Ground-state bootstrap of two coupled Kerr oscillators with two-photon driving

Bosonic modes a and b have, with no cut-off on the number of quanta,
  H = a†²a² + 2a†a − 0.5(a†² + a²) + b†²b² + 2b†b − 0.5(b†² + b²) − 0.25(a†b + b†a).
Bound its lowest eigenvalue E₀ on both sides.

Bounds, including derived ones, are rounded outwards (lower ones down, upper ones up). Widths and growth factors come from the printed numbers, and keep two significant digits.

Means are taken in a ground state, averaged over (a, b) → (−a, −b), (a, b) → (b, a) and complex conjugation, so they are real. The equations of motion are
  [a, H] = 2a†a² − a† + 2a − 0.25b
  [b, H] = 2b†b² − 0.25a − b† + 2b
Stationarity, ⟨[O, H]⟩ = 0, gives
  O = a²: 4⟨a†a³⟩ + 6⟨a²⟩ − 2⟨a†a⟩ − 0.5⟨ab⟩ − 1 = 0
  O = ab: 2⟨a†a²b⟩ + 2⟨b†ab²⟩ − 0.25⟨a²⟩ + 4⟨ab⟩ − 2⟨b†a⟩ − 0.25⟨b²⟩ = 0
  O = b²: 4⟨b†b³⟩ − 0.5⟨ab⟩ + 6⟨b²⟩ − 2⟨b†b⟩ − 1 = 0
No operator lowers the ground energy, so ⟨O†[H, O]⟩ ≥ 0:
  O = a: −2⟨a†²a²⟩ + ⟨a²⟩ − 2⟨a†a⟩ + 0.25⟨b†a⟩ ≥ 0
  O = a†: 2⟨a†²a²⟩ − ⟨a²⟩ + 6⟨a†a⟩ − 0.25⟨b†a⟩ + 2 ≥ 0
  O = a†a: 2⟨a²⟩ + 0.25⟨b†a⟩ ≥ 0
  O = a†b: 2⟨a†²b†a²b⟩ − 2⟨a†b†²ab²⟩ + 0.25⟨a†b†a²⟩ − ⟨b†a²b⟩ + ⟨a†ab²⟩ + 4⟨a†b†ab⟩ − 0.25⟨b†²ab⟩ − 2⟨b†²b²⟩ + 0.25⟨b†a⟩ + ⟨b²⟩ ≥ 0

For a short certificate, H equals −0.175 + Σ v†Gv, where the positive pivots of G's Gaussian elimination show that it is a sum of squares:
  v = (b², a², 1), G = [1, 0, −0.1753; 0, 1, −0.1753; −0.1753, −0.1753, 0.06416], pivots ≈ 1.0, 1.0, 0.0027
    v†Gv = a†²a² + b†²b² − 0.1753(a†² + a²) − 0.1753(b†² + b²) + 0.06416
  v = (b, a, b†, a†), G = [1.94458, −0.2573, −0.3247, 0; −0.2573, 1.94458, 0, −0.3247; −0.3247, 0, 0.05542, 0.0073; 0, −0.3247, 0.0073, 0.05542], pivots ≈ 1.9, 1.9, 2.4×10⁻⁴, 2.4×10⁻⁴
    v†Gv = −0.3247(a†² + a²) + 2a†a − 0.25(a†b + b†a) − 0.3247(b†² + b²) + 2b†b + 0.11084
So E₀ ≥ −0.175.

By themselves, squares O†O with O above degree 2 add nothing, since their leading terms can't cancel. They count in the rows that impose both ⟨O†O⟩ ≥ 0 and ⟨O†[H, O]⟩ ≥ 0. The table has the least and greatest ⟨H⟩ that the constraints allow, for all O up to a degree, from exactly checked semidefinite duals. The width between them is relative to 0.170, the best upper bound's gain over the best coherent state, whose energy is about 0.

constraints | free moments | lower | upper | width | seconds
squares only | 15 | −0.1719 | none | — | 0.04
both, degree 2 | 21 | −0.1719 | −0.1645 | 0.044 | 0.08
both, degree 3 | 44 | −0.170432994 | −0.17043268 | 1.8×10⁻⁶ | 0.2

A trial state with 30 oscillator states a mode gives E₀ ≤ −0.170432980. With constraints left out at degree 3, and a looser tolerance that alone can cost up to 2×10⁻⁹, each bound's distance from the opposite end of the best interval, [−0.170432994, −0.170432980], grows by the factor in brackets:

restriction | lower | upper
O above degree 2 only annihilates | −0.17130 (×62000) | −0.1651 (×17000)
O above degree 2 has at most one creation operator | −0.17043316 (×13) | −0.1652 (×17000)
no O above degree 2 mixes modes | −0.1704347 (×120) | −0.170406 (×86)
⟨O†[H, O]⟩ ≥ 0 only to degree 2, stationarity kept | −0.170432995 (×1.1) | −0.1652 (×17000)
⟨O†O⟩ only to degree 2 | −0.17137 (×67000) | −0.170398 (×110)

With ⟨H⟩ at most the trial state's energy, the constraints bound other means, beside uncertified values.

mean of | certified at degree 3 | an optimum with squares only
a†a | [0.02957, 0.02958] | 0.030
a†²a² | [0.03001, 0.03002] | 0.031
a†² + a² | [0.34493, 0.34494] | 0.35
a†b + b†a | [0.01536, 0.01537] | 0.016
a†b† + ab | [0.04689, 0.04690] | 0.049
a†b†ab | [0.001394, 0.001396] | 0.0028

The vacuum gives E₀ ≤ 0. On the Fock states |0, 0⟩, |0, 2⟩, |1, 1⟩, |2, 0⟩, |2, 2⟩,
  H = [0, −0.5√2, 0, −0.5√2, 0; −0.5√2, 6, −0.25√2, 0, −0.5√2; 0, −0.25√2, 4, −0.25√2, 0; −0.5√2, 0, −0.25√2, 6, −0.5√2; 0, −0.5√2, 0, −0.5√2, 12],
and the vector (1, 0.12, 0.02, 0.12, 0.01) gives E₀ ≤ −0.1657. The ratio ⟨a†²a²⟩/⟨a†a⟩² is in [34.298, 34.333], so the quanta are bunched. The variance of i(a† − a) is in [0.7142, 0.7143], below the vacuum's 1. The covariance of a†a and b†b is positive, in [0.0005190, 0.0005217].